Temple's inequality for the transverse-field Ising model on two triangles that share a side

The bonds ⟨ij⟩ are 1–2, 1–3, 2–3, 2–4, 3–4. With Pauli matrices, H = Σ J ZᵢZⱼ − Σ h Xᵢ. Enclose the lowest eigenvalue E₀ for
  (a) J = 1; h = 2 on sites 1, 4 and 4 elsewhere
  (b) J = −1; h = 1
  (c) J = −1 on 2–3 and 2 elsewhere; h = 3 on sites 1, 4 and 2 elsewhere

Bounds on energies and overlaps are rounded outwards (lower ones down, upper ones up). Percentages come from the rounded numbers as printed.

(a) No off-diagonal element is positive, so by Perron–Frobenius some ground state is nonnegative and has every symmetry. Up to the site permutations (1 4) and (2 3), and flipping all spins, the amplitudes (with their weights) are ψ₁ on ↑↑↑↑ (2), ψ₂ on ↓↑↑↑ (4), ψ₃ on ↑↓↑↑ (4), ψ₄ on ↓↓↑↑ (4), ψ₅ on ↓↑↑↓ (2). The weight w counts the configurations that share an amplitude. H is symmetric for the squared norm Σ wψ², and ⟨H⟩ = Σ wψ(Hψ)/Σ wψ². On the amplitudes, H acts as
  (Hψ)₁ = 5ψ₁ − 4ψ₂ − 8ψ₃
  (Hψ)₂ = −2ψ₁ + ψ₂ − 8ψ₄ − 2ψ₅
  (Hψ)₃ = −4ψ₁ − ψ₃ − 4ψ₄ − 4ψ₅
  (Hψ)₄ = −8ψ₂ − 4ψ₃ − ψ₄
  (Hψ)₅ = −4ψ₂ − 8ψ₃ − 3ψ₅

Delete row and column 3. What is left maps (1, 3, 3, 2) to (−7, −27, −27, −18), so none of its levels is below the smallest entry-by-entry ratio of the second vector to the first (Barta). By interlacing, the second level of these equations is at least β = −9. Then ⟨(H − E₀)(H − β)⟩ ≥ 0 gives E₀ ≥ ⟨H⟩ − σ²/(β − ⟨H⟩), for a state of variance σ² with ⟨H⟩ < β (Temple), while E₀ ≤ ⟨H⟩.

ψ = (2, 3, 3, 3, 4) has Hψ = (−26, −33, −39, −39, −48), and
  ⟨ψ|ψ⟩ = 8 + 36 + 36 + 36 + 32 = 148
  ⟨ψ|Hψ⟩ = −104 − 396 − 468 − 468 − 384 = −1820
  ⟨Hψ|Hψ⟩ = 1352 + 4356 + 6084 + 6084 + 4608 = 22484
So ⟨H⟩ = −1820/148 = −455/37 ≤ −12.2972 and σ² = 22484/148 − (1820/148)² ≈ 0.6954. In terms of the three sums, Temple's bound is (β⟨ψ|Hψ⟩ − ⟨Hψ|Hψ⟩)/(β⟨ψ|ψ⟩ − ⟨ψ|Hψ⟩), so E₀ ≥ [−9·(−1820) − 22484]/[−9·148 + 1820] = −763/61 ≥ −12.5082.

ψ = (6, 8, 9, 9, 11) has Hψ = (−74, −98, −113, −109, −137), and
  ⟨ψ|ψ⟩ = 72 + 256 + 324 + 324 + 242 = 1218
  ⟨ψ|Hψ⟩ = −888 − 3136 − 4068 − 3924 − 3014 = −15030
  ⟨Hψ|Hψ⟩ = 10952 + 38416 + 51076 + 47524 + 37538 = 185506
So ⟨H⟩ = −15030/1218 = −2505/203 ≤ −12.3399 and σ² = 185506/1218 − (15030/1218)² ≈ 0.0306. Then E₀ ≥ [−9·(−15030) − 185506]/[−9·1218 + 15030] ≥ −12.3491. This state's squared overlap with the ground state is at least (β − ⟨H⟩)/(β − E₀) (Eckart), and so by the lower bound at least 0.997.

Hence −12.3491 ≤ E₀ ≤ −12.3399, a gap of 0.099% of the trial energy's depth below the best unsymmetrized configuration (at −3). Numerically (uncertified) E₀ ≈ −12.34342, so the lower bound has 62% of the slack.

(b) Now
  (Hψ)₁ = −5ψ₁ − 2ψ₂ − 2ψ₃
  (Hψ)₂ = −ψ₁ − ψ₂ − 2ψ₄ − ψ₅
  (Hψ)₃ = −ψ₁ + ψ₃ − 2ψ₄ − ψ₅
  (Hψ)₄ = −2ψ₂ − 2ψ₃ + ψ₄
  (Hψ)₅ = −2ψ₂ − 2ψ₃ + 3ψ₅

Delete row and column 1. What is left maps (4, 2, 3, 2) to (−12, −6, −9, −6), so β = −3.

ψ = (4, 1, 1, 1, 0) has Hψ = (−24, −7, −5, −3, −4), and
  ⟨ψ|ψ⟩ = 32 + 4 + 4 + 4 = 44
  ⟨ψ|Hψ⟩ = −192 − 28 − 20 − 12 = −252
  ⟨Hψ|Hψ⟩ = 1152 + 196 + 100 + 36 + 32 = 1516
So ⟨H⟩ = −252/44 = −63/11 ≤ −5.7272 and σ² = 1516/44 − (252/44)² ≈ 1.6529. Then E₀ ≥ [−3·(−252) − 1516]/[−3·44 + 252] = −19/3 ≥ −6.3334.

ψ = (15, 4, 3, 2, 2) has Hψ = (−89, −25, −18, −12, −8), and
  ⟨ψ|ψ⟩ = 450 + 64 + 36 + 16 + 8 = 574
  ⟨ψ|Hψ⟩ = −2670 − 400 − 216 − 96 − 32 = −3414
  ⟨Hψ|Hψ⟩ = 15842 + 2500 + 1296 + 576 + 128 = 20342
So ⟨H⟩ = −3414/574 = −1707/287 ≤ −5.9477 and σ² = 20342/574 − (3414/574)² ≈ 0.0635. Then E₀ ≥ [−3·(−3414) − 20342]/[−3·574 + 3414] = −2525/423 ≥ −5.9693. This state's squared overlap with the ground state is at least 0.992.

Hence −5.9693 ≤ E₀ ≤ −5.9477, a gap of 2.3% of the trial energy's depth below the best unsymmetrized configuration (at −5). Numerically E₀ ≈ −5.9547, so the lower bound has 68% of the slack.

(c) Now
  (Hψ)₁ = 7ψ₁ − 6ψ₂ − 4ψ₃
  (Hψ)₂ = −3ψ₁ − ψ₂ − 4ψ₄ − 3ψ₅
  (Hψ)₃ = −2ψ₁ + ψ₃ − 6ψ₄ − 2ψ₅
  (Hψ)₄ = −4ψ₂ − 6ψ₃ + ψ₄
  (Hψ)₅ = −6ψ₂ − 4ψ₃ − 9ψ₅

Delete row and column 5. What is left maps (3, 4, 4, 5) to (−19, −33, −32, −35), so β = −33/4.

ψ = (1, 2, 1, 1, 4) has Hψ = (−9, −21, −15, −13, −52), and
  ⟨ψ|ψ⟩ = 2 + 16 + 4 + 4 + 32 = 58
  ⟨ψ|Hψ⟩ = −18 − 168 − 60 − 52 − 416 = −714
  ⟨Hψ|Hψ⟩ = 162 + 1764 + 900 + 676 + 5408 = 8910
So ⟨H⟩ = −714/58 = −357/29 ≤ −12.3103 and σ² = 8910/58 − (714/58)² ≈ 2.0761. Then E₀ ≥ [−(33/4)·(−714) − 8910]/[−(33/4)·58 + 714] = −2013/157 ≥ −12.8217.

ψ = (3, 6, 5, 4, 16) has Hψ = (−35, −79, −57, −50, −200), and
  ⟨ψ|ψ⟩ = 18 + 144 + 100 + 64 + 512 = 838
  ⟨ψ|Hψ⟩ = −210 − 1896 − 1140 − 800 − 6400 = −10446
  ⟨Hψ|Hψ⟩ = 2450 + 24964 + 12996 + 10000 + 80000 = 130410
So ⟨H⟩ = −10446/838 = −5223/419 ≤ −12.4653 and σ² = 130410/838 − (10446/838)² ≈ 0.2345. Then E₀ ≥ [−(33/4)·(−10446) − 130410]/[−(33/4)·838 + 10446] = −9829/785 ≥ −12.5211. This state's squared overlap with the ground state is at least 0.986.

Hence −12.5211 ≤ E₀ ≤ −12.4653, a gap of 1.6% of the trial energy's depth below the best unsymmetrized configuration (at −9). Numerically E₀ ≈ −12.4840, so the lower bound has 66% of the slack.